Glauber dynamics of the Ising ferromagnet in a field on the anisotropic triangular lattice

Every site of the anisotropic triangular lattice (each site has 4 slanted bonds and 2 horizontal bonds) has a spin + or −. A configuration's weight has a factor 5/4 per slanted bond with equal spins, 4/3 per horizontal bond with equal spins and 3 per +. At rate 1 each site is redrawn given the rest. Bound the generator's least nonzero decay rate Δ, for all large periodic systems whose sides are multiples of 6 cells.

All bounds and ranges are rounded outwards (lower limits down, upper ones up). The percentage width comes from the printed bounds.

Dobrushin's bound. A one-site difference between two coupled copies heals at rate 1. It spreads to a neighbour no faster than its influence, the total variation by which it changes that neighbour's law. So Δ ≥ 1 − Σ influence. Throughout, outside neighbours are treated as independent, even if shared or adjacent, which only adds cases. A site's law, as one neighbour (the partner) changes, with one row for each value of its odds:
other neighbours | odds +:− without the partner | P(+) if the partner is +, − | influence (decimals rounded up)
slanted bond (largest only):
slanted +++, horizontal −− | 3375:1024 | 16875/20971, 675/931 | 0.0797
slanted ++−, horizontal +− | 15:4 | 75/91, 3/4 | 27/364
slanted ++−, horizontal −− | 135:64 | 675/931, 27/43 | 0.0972
slanted +−−, horizontal +− | 12:5 | 3/4, 48/73 | 27/292
slanted +−−, horizontal −− | 27:20 | 27/43, 27/52 | 243/2236
slanted −−−, horizontal ++ | 1024:375 | 256/331, 4096/5971 | 0.0875
slanted −−−, horizontal +− | 192:125 | 48/73, 768/1393 | 0.1063
slanted −−−, horizontal −− | 108:125 | 27/52, 432/1057 | 0.1106
horizontal bond (largest only):
slanted ++++, horizontal − | 5625:1024 | 1875/2131, 16875/20971 | 0.0752
slanted +++−, horizontal − | 225:64 | 75/91, 675/931 | 0.0992
slanted ++−−, horizontal + | 4:1 | 16/19, 3/4 | 7/76
slanted ++−−, horizontal − | 9:4 | 3/4, 27/43 | 21/172
slanted +−−−, horizontal + | 64:25 | 256/331, 48/73 | 0.1159
slanted +−−−, horizontal − | 36:25 | 48/73, 27/52 | 525/3796
slanted −−−−, horizontal + | 1024:625 | 4096/5971, 768/1393 | 0.1347
slanted −−−−, horizontal − | 576:625 | 768/1393, 432/1057 | 0.1427
With the largest influences rounded up, 1 − (4·0.1106 + 2·0.1427) gives Δ ≥ 0.2722.

Pairs. Minus the generator is a sum H of projectors hₓ = 1 − (conditional average over site x), which commute unless adjacent, so H² ≥ H + Σ{h,h′} over bonds. Also {h,h′} ≥ −c(h + h′), with c the two sites' maximal correlation given the rest. The largest distinct values:
bond | their odds without each other | joint weights | c²
slanted | 108:125, 108:125 | [[11664,10800], [10800,15625]] | 0.01222
horizontal | 576:625, 576:625 | [[331776,270000], [270000,390625]] | 0.02034
So the largest c on each bond equals the largest influence, and this gains nothing on Dobrushin.

The coefficient of h may depend on the other sites, which h leaves alone. An exact check shows {h,h′} + ah + a′h′ ≥ 0 with these a, listed by the site's odds without its partner, for partner +, −:
slanted bond: 125:12 → 0.07, −0.02; 375:64 → 0.09, −0.02; 3375:1024 → 0.14, −0.03; 135:64 → 0.18, −0.03; 1024:375 → 0.14, −0.02; 192:125 → 0.23, −0.01; 20:3 → 0.08, −0.02; 64:15 → 0.1, −0.02; 27:20 → 0.26, −0.01; 108:125 → 0.43, 0.04; 15:4 → 0.12, −0.03; 12:5 → 0.16, −0.02
horizontal bond: 625:64 → 0.09, −0.03; 5625:1024 → 0.14, −0.04; 1024:625 → 0.26, 0.01; 25:4 → 0.12, −0.04; 225:64 → 0.16, −0.03; 64:25 → 0.19, −0.01; 36:25 → 0.29, 0.03; 576:625 → 0.49, 0.15; 4:1 → 0.14, −0.02; 9:4 → 0.21, −0.01
Over its bonds, a site's a add up, for example, to −0.02 + 3·0.12 − 0.04 + 0.16 = 0.46 amid slanted +++−, horizontal +−; −2·0.02 + 2·0.1 + 2·0.14 = 0.44 amid slanted ++−−, horizontal ++; −2·0.03 + 2·0.16 − 0.02 + 0.21 = 0.45 amid slanted ++−−, horizontal +−; 4·0.14 − 2·0.04 = 0.48 amid slanted ++++, horizontal −−; −0.03 + 3·0.18 − 2·0.03 = 0.45 amid slanted +++−, horizontal −−; −2·0.03 + 2·0.26 − 2·0.01 = 0.44 amid slanted ++−−, horizontal −−; 0.14 − 3·0.02 + 2·0.19 = 0.46 amid slanted +−−−, horizontal ++; 0.23 − 3·0.02 − 0.01 + 0.29 = 0.45 amid slanted +−−−, horizontal +−. The largest possible sum is 0.48, so Δ ≥ 0.52.

Clusters. A semidefinite program shares the products in H² among the bonds and the connected sets of k sites, so that each set's Σb{h,h′} + Σah is ≥ 0 for every boundary. Then Δ ≥ 1 − Σa, summed over the sets that contain a site.
k | shapes | boundary cases | Δ ≥ (each a constant) | Δ ≥ (each a depends on the neighbours) | unknowns in the latter | seconds
2 | 2 | 133 | 0.2726 | 0.570 | 44 | 0.2
3 | 4 | 2394 | 0.283 | 0.606 | 274 | 8
Without the positive products of non-neighbours, k = 3 gives 0.590.

Upper bound. Δ ≤ ⟨H²⟩/⟨H⟩ for any test function. Take Σεₓuₓ, with u = 1, −1 on +, − and ε of one sign. With dₓ = hₓuₓ, the ratio is 1 + 2Σ_bonds Re(ε*ε′)⟨dd′⟩/Σ_sites |ε|²⟨d²⟩. Each average lies between its extremes over all boundary conditions of a surrounding patch:
patch | ⟨d²⟩ | ⟨dd′⟩ slanted | ⟨dd′⟩ horizontal | Δ ≤
10 sites (0.05 s) | 0.337 to 0.512 | −0.0351 to −0.015 | −0.0445 to −0.0201 | 0.805
14 sites (0.1 s) | 0.341 to 0.438 | −0.0279 to −0.0154 | −0.0354 to −0.0206 | 0.766
20 sites (2 s) | 0.346 to 0.377 | −0.0209 to −0.0158 | −0.0273 to −0.021 | 0.721
Per cell, the last is 1 + (−4·0.0158 − 2·0.021)/(0.377). So 0.606 ≤ Δ ≤ 0.721, a width of 16% of the upper bound.